Temple and Schur bounds for Fe₄ as a square

All 4 sites are Fe³⁺ (s = 5/2). H = Σ J Sᵢ·Sⱼ over 4 bonds (model values, cm⁻¹):
J = 11 on 2–3
J = 10 on 1–4, 3–4
J = 9 on 1–2
Bound E(S), the lowest energy of total spin S, and find the ground state's spin.

Bounds are rounded outwards (lower ones down, upper ones up), and the squared elements w and the terms of Schur's sum are rounded up. Errors and differences come from the printed numbers.

With S(…) summing spins, H is H₀ = 10 S(1,3)·S(2,4) plus V = −S₁·S₂ + S₂·S₃. If S(1,3) and S(2,4) have spins a and b, H₀ has Kambe's levels ε = −5 a(a+1) − 5 b(b+1) + 5 S(S+1). Piece by piece,
  −S₁·S₂ ≥ −(5/2)×(5/2) = −6.25
  S₂·S₃ ≥ −(5/2)×(5/2 + 1) = −8.75
So V ≥ −6.25 − 8.75 = −15.

By Weyl, a sector's nth level is at least its nth ε − 15; ρ is this bound for n = 2. Its first Kambe state has ⟨H⟩ = η ≥ E, where each bond of V adds J × projection factors × the dot product of the groups it joins. V's squared elements w to other states follow from 6j symbols, and only nonzero ones are listed. Temple gives E ≥ η − Σw/(ρ − η) if η < ρ. The Schur complement gives E ≥ L if L < ρ and Σ w/(ε − 15 − L) ≤ η − L.

S = 0, 6 multiplets: (a, b) = (5, 5) at ε = −300, (4, 4) at −200, (3, 3) at −120, (2, 2) at −60, …
  η = −300 − 1×(1/2)×(1/2)×(−30) + 1×(1/2)×(1/2)×(−30) = −300, and ρ = −215.
  To (4, 4) at −200: w = (−1 − 1)²×275/144 < 7.639
  Temple: E ≥ −300 − 7.639/85 ≥ −300.0899.
  Schur: L = −300.0898 works, as 7.639/85.0898 ≤ 0.08978 ≤ 0.0898.

S = 1, 15 multiplets: (a, b) = (5, 5) at ε = −290, (4, 5) at −240, (5, 4) at −240, (4, 4) at −190, …
  η = −290 − 1×(1/2)×(1/2)×(−29) + 1×(1/2)×(1/2)×(−29) = −290, and ρ = −255.
  To (4, 5) at −240: w = (−1 − 1)²×3/8 = 1.5
  To (4, 4) at −190: w = (−1 − 1)²×11/6 < 7.334
  Temple: E ≥ −290 − 8.834/35 ≥ −290.2524.
  Schur: L = −290.1289 works, as 1.5/35.1289 + 7.334/85.1289 ≤ 0.0427 + 0.08616 = 0.12886 ≤ 0.1289.

Diagonalization certifies −300.076439 ≤ E(0) ≤ −300.076438. Errors from that upper end, relative to η − E ≈ −300 + 300.076438 = 0.076438, with Schur and Ritz keeping the lowest Kambe states exactly:
  Weyl: ≥ −315 (19524%)
  Temple: ≥ −300.0899 (18%)
  1 state: ≥ −300.0898 (17%), ≤ −300 (100%)
  2 states: ≥ −300.076449 (0.014%), ≤ −300.07633 (0.14%)

For other spins Weyl gives E(2) ≥ −285 from (5, 5), E(3) ≥ −255 from (5, 5), E(4) ≥ −215 from (5, 5), and no less for the rest. So S = 0 is lowest, by between −290.1289 + 300.076438 = 9.947538 and −290 + 300.076439 = 10.076439 cm⁻¹.